12 repelling beads joined by 16 springs

Classical beads a to l move in three dimensions. Each of the springs ab, al, bc, cd, cf, cl, de, ef, fg, fi, gh, hi, ij, il, jk, kl has the energy r²/2, and each of the 66 pairs of beads adds 1/r², r being their distance. Springs can cross. Enclose the lowest energy E₀.

Bounds are rounded outwards (lower ones down, upper ones up), the best c down, and energies in other dimensions up. Gaps come from the printed bounds.

For any w > 0, 1/r² ≥ m(w) − wr²/2 with m = √(2w), and equality at w = 2/r⁴. Giving each pair a weight w leaves Σ m(w) plus a quadratic form in the positions, with the matrix Ω = L − L(w), where L is the springs' graph Laplacian and L(w) that of the weights. So Ω ⪰ 0 proves E₀ ≥ Σ m(w).

Equal weights. The degrees are 2, 2, 4, 2, 2, 4, 2, 2, 4, 2, 2, 4, and det(λ − L) = λ(λ − 1)(λ − 3)²(λ² − 9λ + 16)(λ³ − 8λ² + 17λ − 8)². Its lowest nonzero root, 0.6571, must cover the eigenvalue 12w of L(w), so w = 0.05475 (rounded down) and E₀ ≥ 21.83.

Paths. There are 16, 22, 20, 8 pairs at graph distances D = 1, 2, 3, 4. Try w = c/D⁴. By Cauchy–Schwarz a pair's r² is at most D times the sum of r² along a shortest path, so it loads each spring there by c/D³, shared equally among such paths. The loads, divided by c, are
cf cl fi il: 1 + 4/8 + (16/3)/27 + (27/10)/64 = 1.7397
al bc cd ef fg hi ij kl: 1 + 3/8 + 4/27 + 2/64 = 1.5544
ab de gh jk: 1 + 1/8 + (5/3)/27 + (13/10)/64 = 1.207
Loads up to 1 keep Ω ⪰ 0, so c ≈ 0.5748. The unrounded c gives m ≈ 1.07220, 0.26805, 0.11913, 0.06701 and E₀ ≥ 25.97. Testing Ω directly allows c = 0.707, for 28.80.

Free weights. E is convex in the Gram matrix of the beads, so its minimum in 11 dimensions is easy to find, and its unrounded distances give the best w, here rounded down.
pairs | D | r | w | m
ab de gh jk | 1 | 1.243 | 0.837 | 1.29383
al bc cd ef fg hi ij kl | 1 | 1.388 | 0.538 | 1.03730
cf cl fi il | 1 | 1.490 | 0.405 | 0.90000
ac bl ce df fh gi ik jl | 2 | 1.944 | 0.139 | 0.52726
ai bf cg ck dl ei fj hl | 2 | 2.847 | 0.0304 | 0.24658
ak bd eg hj | 2 | 2.193 | 0.0864 | 0.41569
ci fl | 2 | 2.108 | 0.101 | 0.44944
ad aj be bk dg eh gj hk | 3 | 3.157 | 0.0201 | 0.20050
af bi ch cj di el fk gl | 3 | 3.156 | 0.0201 | 0.20050
ah bg dk ej | 3 | 4.145 | 0.00677 | 0.11636
ae bj dh gk | 4 | 3.888 | 0.00875 | 0.13229
ag bh dj ek | 4 | 4.328 | 0.0057 | 0.10677
Ω has the diagonal 0.288, 0.288, 1.634, 0.288, 0.288, 1.634, 0.288, 0.288, 1.634, 0.288, 0.288, 1.634, and exact elimination finds only the positive pivots 0.288, 0.195, 0.815, 0.141, 0.152, 0.208, 0.09, 0.03, 0.158, 0.02, 0.007. So E₀ ≥ 30.455. Weights of 14 digits (0.01 s) give 30.484740, and with the best of 150 descents in 3D,
30.484740 ≤ E₀ ≤ 30.484741.

Relative to the upper bound, the gap is 28% with equal weights, 15% with paths, 5.5% with the best c and under 0.0001% with free weights. The relaxed optimum spans 3 dimensions (numerically), with Σx² = 20.9, 20.9, 1.20 along its principal axes. The best energies found in 1D (67.8561) and in 2D (30.4905) obey the same bound.